Two atoms in a one-dimensional trap with a point barrier

Atoms A and B of masses 1 and 3 move on a continuous line, each in a harmonic trap with ħ = ω = 1, at whose centre sits a fixed point barrier C. Pairs repel by gδ(x − x′), with g(AB) = 2, g(AC) = 5 and g(BC) = 5. E is the third level of odd parity.

Bounds are rounded outwards (lower ones down, upper ones up). Gaps come from the printed numbers.

In mass-scaled coordinates this is a plane oscillator, where a pair of reduced mass μ makes a δ line of strength γ = g√μ: 2√(3/4) = 1.7321 for AB, 5√1 = 5.0000 for AC and 5√3 = 8.6603 for BC. Each ordering fills a wedge of angle φ, with cos²φ = (3/4) × 1/1² = 3/4 (30.00°) for BAC, cos²φ = (3/4) × 3/3² = 1/4 (60.00°) for ABC and φ = 90° for ACB. Free levels are 2, 2, 4, 4, 4, 4, 6, 6, …, and hard cores on all three pairs give 3 + 180°/90.00° in ACB, so 4 ≤ E ≤ 5.

Weinstein weakens each line by letting it act on only n Hermite modes. With G their free resolvent, each negative eigenvalue of 1/γ + G(ε) is a level lifted above ε. One mode for each line lifts this level by less than 0.01.

Rayleigh–Ritz with polynomials in each wedge's polar coordinates gives upper bounds. Gaps are relative to the shift from 4, about 0.766.
n | trial functions | lower | upper | gap | time
1 | hard cores | 4.00 | 5.00 | 131% | 0.11 s
2 | hard cores | 4.76 | 5.00 | 31% | 0.12 s
4 | 60 | 4.76637 | 4.76692 | 0.072% | 0.18 s
8 | 126 | 4.7664078 | 4.7664138 | 0.00078% | 0.28 s
16 | 270 | 4.76641184 | 4.76641262 | 0.00010% | 0.68 s
So 4.76641184 ≤ E ≤ 4.76641262. Eight modes give 4.700 without AB (whose trial ⟨V⟩ is 0.010), 4.000 without AC (whose trial ⟨V⟩ is 0.184) and 4.082 without BC (whose trial ⟨V⟩ is 0.037).

The same methods enclose the other low levels of this symmetry.
level | free | bounds (lower at n = 8) | all cores hard
lowest | 2 | [2.839344, 2.839347] | 1 + 180°/90.00° ≈ 3.000 in ACB
second | 2 | [3.455160, 3.455228] | 1 + 180°/60.00° ≈ 4.000 in ABC
fourth | 4 | [4.809305, 4.809313] | 1 + 360°/90.00° ≈ 5.000 in ACB
fifth | 4 | [5.32142, 5.32162] | 3 + 180°/60.00° ≈ 6.000 in ABC
sixth | 4 | [5.50049, 5.50061] | 1 + 180°/30.00° ≈ 7.000 in BAC

Scaling all couplings:
g(AB), g(AC), g(BC) | lower at n = 16 | upper
0.2, 0.5, 0.5 | 4.1461339 | 4.1461340
1, 2.5, 2.5 | 4.5615854 | 4.5615864
4, 10, 10 | 4.8833830 | 4.8833838
20, 50, 50 | 4.9766429 | 4.9766434